Grand potential of free fermions on a two-dimensional net with coordination 4, 5, 6 and 7 at T = 1

The infinite net has sites A, B, C and D in each cell (r₁,r₂). The bonds are A–A(0,1), A–B, A–B(0,−1), A–B(0,1), A–C(−1,−1), A–C(−1,1), B–D, B–D(0,−1), C–C(0,1), C–D, C–D(0,−1) and their translates, where a bare letter means cell 0. Spinless fermions hop with the one-particle matrix h, whose elements are −1 on every bond, with site energies 0 on A, C, D and 2 on B measured from the chemical potential. With Boltzmann's constant 1, bound W = 1/4 − T ln 2 − Ω, where Ω is the grand potential per site.

Bounds are rounded outwards (lower ones down, upper ones up), and the gaps between them come from the printed numbers. The factor by which the site weights grow is rounded up to a multiple of 1/2.

Over h's eigenvalues ε, Ω = ⟨ε⟩/2 − T⟨ln 2cosh(ε/2T)⟩. So W is the mean of g(x) = ln cosh((1/2)√x) over the spectrum of x = h². As a sum of T ln(1 + x/ν²) over Matsubara frequencies ν, g has derivatives of alternating sign. The absolute entries of h map the site weights (7, 7, 5, 4) to (45, 43, 32, 24), at most 13/2 times as much, so x ≤ 169/4.

Summing the squares in a row of hᵏ gives the diagonal of h²ᵏ.
At A, h²: 7×1² = 7; h⁴: 7² + 4² + 2×3² + 6×2² + 10×1² = 117; h⁶: 2×18² + 2×17² + 2×16² + 15² + 3×6² + 2×5² + 5×4² + 6×3² + 10×2² + 8×1² = 2303.
At B, h²: 2² + 5×1² = 9; h⁴: 9² + 2×3² + 4×2² + 12×1² = 127; h⁶: 24² + 2×17² + 3×15² + 2×8² + 2×5² + 4×4² + 4×3² + 10×2² + 10×1² = 2157; h⁸: 127² + 2×72² + 48² + 5×34² + 2×29² + 2×24² + 2×22² + 2×17² + 2×15² + 2×9² + 2×8² + 6×6² + 8×5² + 5×4² + 10×3² + 11×2² + 6×1² = 40337.
At C, h²: 6×1² = 6; h⁴: 6² + 4² + 6×2² + 12×1² = 88; h⁶: 2×18² + 2×16² + 2×10² + 6² + 2×5² + 8×4² + 6×3² + 9×2² + 6×1² = 1670.
At D, h²: 4×1² = 4; h⁴: 4² + 6×2² + 10×1² = 50; h⁶: 2×15² + 2×10² + 2×5² + 4×4² + 4×3² + 11×2² + 12×1² = 856; h⁸: 50² + 2×39² + 4×34² + 2×28² + 2×25² + 2×24² + 2×19² + 2×18² + 2×12² + 4×9² + 2×8² + 2×7² + 2×6² + 6×5² + 10×4² + 8×3² + 8×2² + 6×1² = 16836.

For k = 0, 1, …, the moments mₖ = ⟨xᵏ⟩ begin 1, 13/2, 191/2, 3493/2, 70927/2, 769379, 35047673/2, 414744921. The means of (169/4 − x)xᵏ begin 143/4, 1433/8, 18307/8, 306609/8, 5831631/8, 59929705/4.

A Gauss, Radau or Lobatto rule replaces the spectrum by a few weighted nodes with the same moments up to order K, fixing none, one or both ends of x's range as nodes. The others are the roots of a polynomial that is orthogonal under the weight which vanishes at those ends. The rule integrates a Hermite interpolant of g, whose remainder has one sign, so rules with a node at 0 give lower bounds and the others upper bounds.
K = 1: Lobatto gives (11/13) g(0) + (2/13) g(169/4), so W ≥ 0.393.
   Gauss gives g(13/2), so W ≤ 0.657.
K = 2: Radau gives (213/382) g(0) + (169/382) g(191/13), so W ≥ 0.550.
   Radau gives 0.9600 g(1433/286) + 0.04000 g(169/4) ≈ 0.5063 + 0.1023, so W ≤ 0.609.
K = 3: Lobatto gives 0.5143 g(0) + 0.47570 g(12.775) + 0.01001 g(169/4) ≈ 0 + 0.5336 + 0.0256, so W ≥ 0.559.
   Gauss, from the roots of 71x² − 1501x + 2976, gives 0.7436 g(2.215) + 0.2564 g(18.93) ≈ 0.1893 + 0.3833, so W ≤ 0.573.
K = 4: Radau, from the roots of 1116x² − 31861x + 168251, gives 0.4026 g(0) + 0.4380 g(6.994) + 0.15943 g(21.555) ≈ 0 + 0.3056 + 0.2611, so W ≥ 0.5667.
   Radau, from the roots of x² − 19.312x + 32.751, gives 0.7072 g(1.879) + 0.29005 g(17.433) + 0.002719 g(169/4) ≈ 0.1545 + 0.4089 + 0.0070, so W ≤ 0.5704.
K = 5: Lobatto, from the roots of x² − 26.3243x + 122.338, gives 0.3766 g(0) + 0.4325 g(6.027) + 0.19010 g(20.297) + 0.0008252 g(169/4) ≈ 0 + 0.2667 + 0.2985 + 0.0021, so W ≥ 0.5673.
   Gauss, from the roots of 1083720x³ − 39556677x² + 345560287x − 361196192, gives 0.60542 g(1.2063) + 0.297975 g(11.7196) + 0.096608 g(23.575) ≈ 0.08704 + 0.31306 + 0.16832, so W ≤ 0.5685.

Gaps are relative to the last row's midpoint, W ≈ 0.568, and some odd K are skipped.
K | W ≥ | W ≤ | gap/W
6 | 0.56791 | 0.56824 | 0.058%
7 | 0.567966 | 0.568056 | 0.016%
8 | 0.568015 | 0.568042 | 0.0048%
10 | 0.5680237 | 0.5680263 | 0.00046%
12 | 0.56802455 | 0.56802479 | 4.2×10⁻⁵%
These rules and 20 exact moments took 0.2 s. The high-temperature series begins with about 0.8125 − 0.4974 + 0.6064 − 0.9345 ≈ −0.01300, with growing terms from the second on. At K = 8, knowing only x ≤ 169/2 gives W ≤ 0.568049, and having no ceiling W ≤ 0.568056, which multiply the gap by 1.3 and 1.5.

The derivatives of ½√x tanh(√x/2T) and of √x alternate too. At K = 12, the first gives the energy −0.6223604 ≤ ⟨H − μN⟩ ≤ −0.6223573 per site, hence for the entropy s = (⟨H − μN⟩ − Ω)/T, 0.3888113 ≤ s ≤ 0.3888147. The second gives −0.799 ≤ Ω ≤ −0.768 at T = 0.